Weighted cluster bounds for the extended Hubbard model of poly(peri-naphthalene)

An infinite chain of C10H4 units is modelled by one π orbital on each of the sites A, B, C, D, E, F, G, L, M, O (carbon). Each cell's bonds, with the far end's cell offset in brackets, are of five types:
  α: A–B, C–D, G–L, M–O, with t = 2.4
  β: A–F, D–E, E–G, F–O, with t = 2.4
  γ: B–C, L–M, with t = 2.4
  δ: E–F, with t = 2.4
  ζ: D–A(1), G–O(1), with t = 2.2
Coordination numbers are 3 for A, D, E, F, G and O, and 2 for B, C, L and M.

  H = Σ_bonds [−t T_ij + V q_i q_j] + Σ_sites (U/2) q_i²,

with T_ij = Σ_σ (c†_iσ c_jσ + h.c.) and q_i = n_i − 1. Here V = 2 and U = 6. Energies are in eV. There is n = 1 electron per site, and e is the ground-state energy per site. How well do clusters of 2 to 7 sites bound e from below?

Bounds are rounded outwards (lower ones down, upper ones up), and levels are rounded down unless marked “about”. Unless stated otherwise, gaps and percentages come from the printed numbers.

Single bonds. Sharing each site's terms equally among its bonds writes H as a sum of two-site operators h.
  α, 4 per cell (1 = A, 2 = B): h = −2.4 T_12 + 2 q_1 q_2 + q_1² + 1.5 q_2². With N = 0 to 4 electrons the lowest levels are 4.5, 1.25 − 0.05√2329 ≥ −1.1630, −4.5566, 1.25 − 0.05√2329 ≥ −1.1630 and 4.5.
  β, 4 per cell (1 = A, 2 = F): h = −2.4 T_12 + 2 q_1 q_2 + (q_1² + q_2²). The levels are 4, −1.4, −4.8, −1.4 and 4.
  γ, 2 per cell (1 = B, 2 = C): h = −2.4 T_12 + 2 q_1 q_2 + 1.5(q_1² + q_2²). The levels are 5, −0.9, 0.5 − 0.1√2329 ≥ −4.3260, −0.9 and 5.
  δ, 1 per cell (1 = E, 2 = F): the same h as β.
  ζ, 2 per cell (1 = D, 2 = A): h = −2.2 T_12 + 2 q_1 q_2 + (q_1² + q_2²). The levels are 4, −1.2, −4.4, −1.2 and 4.
The minima add, so e ≥ [4 × (−4.5566) + 4 × (−4.8) + 2 × (−4.326) − 4.8 + 2 × (−4.4)]/10 ≥ −5.9679.

Upper bounds come from trial states. Uncorrelated sites, filled at random so as to minimize just the on-site terms, have energy 0. A Hartree–Fock state (local spins up to 0.07, hardly any net spin) gives e ≤ −2.3906. Matrix-product states of bond dimension 16, 40 and 100 give e ≤ −2.1842, −2.4086 and −2.4910. A gap is the distance from a lower bound to −2.4910, relative to the energy 2.4910 gained over the uncorrelated sites.

Anderson's clusters. Averaging a ground state over the lattice's symmetries keeps its energy and gives equivalent terms equal means. The equivalent sites are A ~ D ~ G ~ O, B ~ C ~ L ~ M and E ~ F. So if a cluster operator h has the same total coefficient, for each type of term, as one cell of H, then 10e = ⟨h⟩, which is at least the lowest level λ of h over all sectors of particle number and Sᶻ. Particle–hole symmetry makes a chemical potential unnecessary. A cluster's means refer to the lowest state of h, or to a mixture if there are several. Several clusters (I, II, …) may share h, and then their λ add. In equal sharing, each of them counts once for every symmetric copy that it has per cell. The table gives the lower bound on e when each total is shared equally, and when the shares are optimized. Sites are named by position, so B1 is site B of cell 1.
row | sites | shape | bonds | largest sector | equal weights | optimized | gap | seconds
(a) | A0 B0 F0; A0 B0 C0; A0 E0 F0; D0 E0 A1 | path; path; path; path | 1α 1β; 1α 1γ; 1β 1δ; 1β 1ζ | 9 | −3.8798 | −3.6416 | 46% | 0.2
(b) | A0 B0 C0; A0 E0 F0; C0 D0 A1 | path; path; path | 1α 1γ; 1β 1δ; 1α 1ζ | 9 | −4.3071 | −4.0138 | 61% | 0.1
(c) | C0 D0 E0 A1; A0 E0 F0 O0; A0 B0 C0 F0 | star; star; path | 1α 1β 1ζ; 2β 1δ; 1α 1β 1γ | 36 | −3.4203 | −2.9798 | 20% | 0.4
(d) | C0 D0 E0 A1; A0 E0 F0 O0; A0 B0 C0 D0 | star; star; path | 1α 1β 1ζ; 2β 1δ; 2α 1γ | 36 | −3.2668 | −2.9720 | 19% | 0.2
(e) | B0 C0 D0 E0 A1; A0 B0 E0 F0 O0 | tree; tree | 1α 1β 1γ 1ζ; 1α 2β 1δ | 100 | −3.5042 | −2.9364 | 18% | 0.6
(f) | B0 C0 D0 E0 F0 A1; D0 E0 G0 A1 F1 O1 | tree; 6-ring | 1α 1β 1γ 1δ 1ζ; 4β 2ζ | 400 | −3.3498 | −3.0438 | 22% | 2
(g) | B0 C0 D0 E0 F0 A1; C0 D0 E0 F0 G0 A1 | tree; tree | 1α 1β 1γ 1δ 1ζ; 1α 2β 1δ 1ζ | 400 | −3.3940 | −2.9299 | 18% | 2
(h) | B0 C0 D0 E0 F0 G0 A1 | tree | 1α 2β 1γ 1δ 1ζ | 1225 | −3.2609 | −2.8629 | 15% | 1
With equal weights (e), (f) and (g) each lose to some smaller cluster. Optimized, (c) with 4 sites beats every equal-weight row.

Number the sites as listed, from 1. Row (b) has bonds α 12, γ 23 in I, β 13, δ 23 in II and α 12, ζ 23 in III. Its optimized weights round to
  h on I = −4.82 T_12 − 4.8 T_23 + 0.22 q_1² + 9.54 q_2² + 1.15 q_3² + 4.54 q_1 q_2 + 4 q_2 q_3.
  h on II = −9.6 T_13 − 2.4 T_23 + 5.64 q_1² + 0.08 q_2² + 5.92 q_3² + 8 q_1 q_3 + 2 q_2 q_3.
  h on III = −4.78 T_12 − 4.4 T_23 + 5.96 q_2² + 0.18 q_3² + 1.31 q_1² + 3.46 q_1 q_2 + 4 q_2 q_3.
With 0, 1, 2, … electrons the lowest levels are about 19.45, −1.52, −10.781, −10.779, −10.781, −1.52, 19.45 on I; 21.64, −2.95, −17.960, −17.958, −17.960, −2.95, 21.64 on II; 14.91, −1.93, −11.398, −11.400, −11.398, −1.93, 14.91 on III. The proved minima give e ≥ [−10.7808 − 17.9597 − 11.4004]/10 ≥ −4.0141. A separate certificate, not shown, has less rounded coefficients, and its own minima over all particle numbers give −4.0138.

Row (d) has bonds α 12, β 23, ζ 24 in I, β 13 34, δ 23 in II and α 12 34, γ 23 in III. Its optimized weights round to
  h on I = −5.73 T_12 − 4.84 T_23 − 4.4 T_24 + 9.75 q_2² + 0.28 q_4² + 1.36 q_1² + 0.75 q_3² + 2.94 q_1 q_2 + 4.4 q_2 q_3 + 4 q_2 q_4.
  h on II = −4.76(T_13 + T_34)/2 − 2.4 T_23 + 0.67(q_1² + q_4²)/2 + 0.42 q_2² + 4.83 q_3² + 3.6(q_1 q_3 + q_3 q_4)/2 + 2 q_2 q_3.
  h on III = −3.87(T_12 + T_34)/2 − 4.8 T_23 + 1.3(q_1² + q_4²)/2 + 10.64(q_2² + q_3²)/2 + 5.06(q_1 q_2 + q_3 q_4)/2 + 4 q_2 q_3.
The levels are about 23.48, −1.34, −13.972, −13.975, −13.976, −13.975, −13.972, −1.34, 23.48 on I; 11.52, −0.63, −6.639, −6.53, −6.636, −6.53, −6.639, −0.63, 11.52 on II; 21.00, 4.08, −6.43, −8.12, −9.108, −8.12, −6.43, 4.08, 21.00 on III. The proved minima give e ≥ [−13.9757 − 6.6391 − 9.1076]/10 ≥ −2.9723. A separate certificate with less rounded coefficients gives −2.9720.

Row (e) has bonds α 23, β 34, γ 12, ζ 35 in I and α 12, β 14 45, δ 34 in II. Its optimized weights round to
  h on I = −9.53 T_23 − 4.69 T_34 − 4.8 T_12 − 4.4 T_35 + 11.01 q_3² + 0.41 q_5² + 2.3 q_1² + 9.74 q_2² + q_4² + 8.04 q_2 q_3 + 5.03 q_3 q_4 + 4 q_1 q_2 + 4 q_3 q_5.
  h on II = −0.07 T_12 − 2.47 T_14 − 2.44 T_45 − 2.4 T_34 + 0.38 q_1² + 0.2 q_5² − 0.04 q_2² + 0.32 q_3² + 4.68 q_4² − 0.04 q_1 q_2 + 1.5 q_1 q_4 + 1.47 q_4 q_5 + 2 q_3 q_4.
The levels are about 45.53, 9.41, −13.77, −19.19, −22.475, −22.475, −22.475, −19.19, −13.77, 9.41, 45.53 on I; 10.47, −1.04, −6.883, −6.869, −6.889, −6.888, −6.889, −6.869, −6.883, −1.04, 10.47 on II. The proved minima give e ≥ [−22.4754 − 6.8887]/10 ≥ −2.9365. Keeping more decimals of the minima gives −2.9364.

Row (h) has bonds α 23, β 34 46, γ 12, δ 45, ζ 37. In its certificate, h is the sum over rows of the coefficient times the average of the operators.
operators | equal share | mean at equal shares (uncertified) | optimized coefficient, rounded
T_ij on β bonds, total −9.6:
  T_34 | 1/2 | 0.55 | −7.5
  T_46 | 1/2 | 1.78 | −2.1
q_i² on A, D, G and O, total 12:
  q_3² | 1/3 | 0.49 | 10.53
  q_6² | 1/3 | 0.41 | 0.26
  q_7² | 1/3 | 0.24 | 1.21
q_i² on B, C, L and M, total 12:
  q_1² | 1/2 | 0.23 | 1.87
  q_2² | 1/2 | 0.46 | 10.13
q_i² on E and F, total 6:
  q_4² | 1/2 | 0.45 | 5.64
  q_5² | 1/2 | 0.08 | 0.36
q_i q_j on β bonds, total 8:
  q_3 q_4 | 1/2 | −0.09 | 5.76
  q_4 q_6 | 1/2 | −0.36 | 2.24
The terms that leave no choice add −9.6 T_23 − 4.8 T_12 − 2.4 T_45 − 4.4 T_37 + 8 q_2 q_3 + 4 q_1 q_2 + 2 q_4 q_5 + 4 q_3 q_7.
The levels are about 56.00, 18.31, −7.68, −18.18, −24.37, −26.93, −28.629, −28.628, −28.629, −26.93, −24.37, −18.18, −7.68, 18.31, 56.00. The proved minimum gives e ≥ −28.6287/10 ≥ −2.8629. Equal weights let ⟨T_46⟩ exceed ⟨T_34⟩ by 1.23, and the optimum brings both to about 1.05.

Reweighting (h) gains 0.3980, or 52% of its gap at equal weights. By the unrounded bounds of separate runs, reweighting only q_i² gives 50% of that gain, only T_ij gives 48% and only q_i q_j gives 25%. Reweighting all but q_i² gives 49%, all but T_ij gives 79% and all but q_i q_j gives 99%.

The gap 0.3719 of (h) splits among the terms of H by the difference of their uncertified means:
term | coefficient per site | mean in the bound | in the best trial state | part of the gap
T_ij on α bonds | −0.96 | 1.172 | 1.298 | −0.121
T_ij on β bonds | −0.96 | 1.049 | 1.022 | 0.026
T_ij on γ bonds | −0.48 | 1.504 | 1.202 | 0.145
T_ij on δ bonds | −0.24 | 1.167 | 1.044 | 0.030
T_ij on ζ bonds | −0.44 | 1.145 | 0.586 | 0.246
q_i² on A, D, G and O | 1.2 | 0.439 | 0.412 | −0.032
q_i² on B, C, L and M | 1.2 | 0.405 | 0.396 | −0.011
q_i² on E and F | 0.6 | 0.437 | 0.431 | −0.004
q_i q_j on α bonds | 0.8 | −0.190 | −0.197 | −0.006
q_i q_j on β bonds | 0.8 | −0.168 | −0.148 | 0.016
q_i q_j on γ bonds | 0.4 | −0.254 | −0.179 | 0.030
q_i q_j on δ bonds | 0.2 | −0.188 | −0.153 | 0.007
q_i q_j on ζ bonds | 0.4 | −0.186 | −0.071 | 0.046

Result: −2.8629 ≤ e ≤ −2.4910 eV, a gap of 15%. The lower bound comes from row (h), as worked above. The best mean-field energy found, −2.3906, is too high by 0.1004 to 0.4723.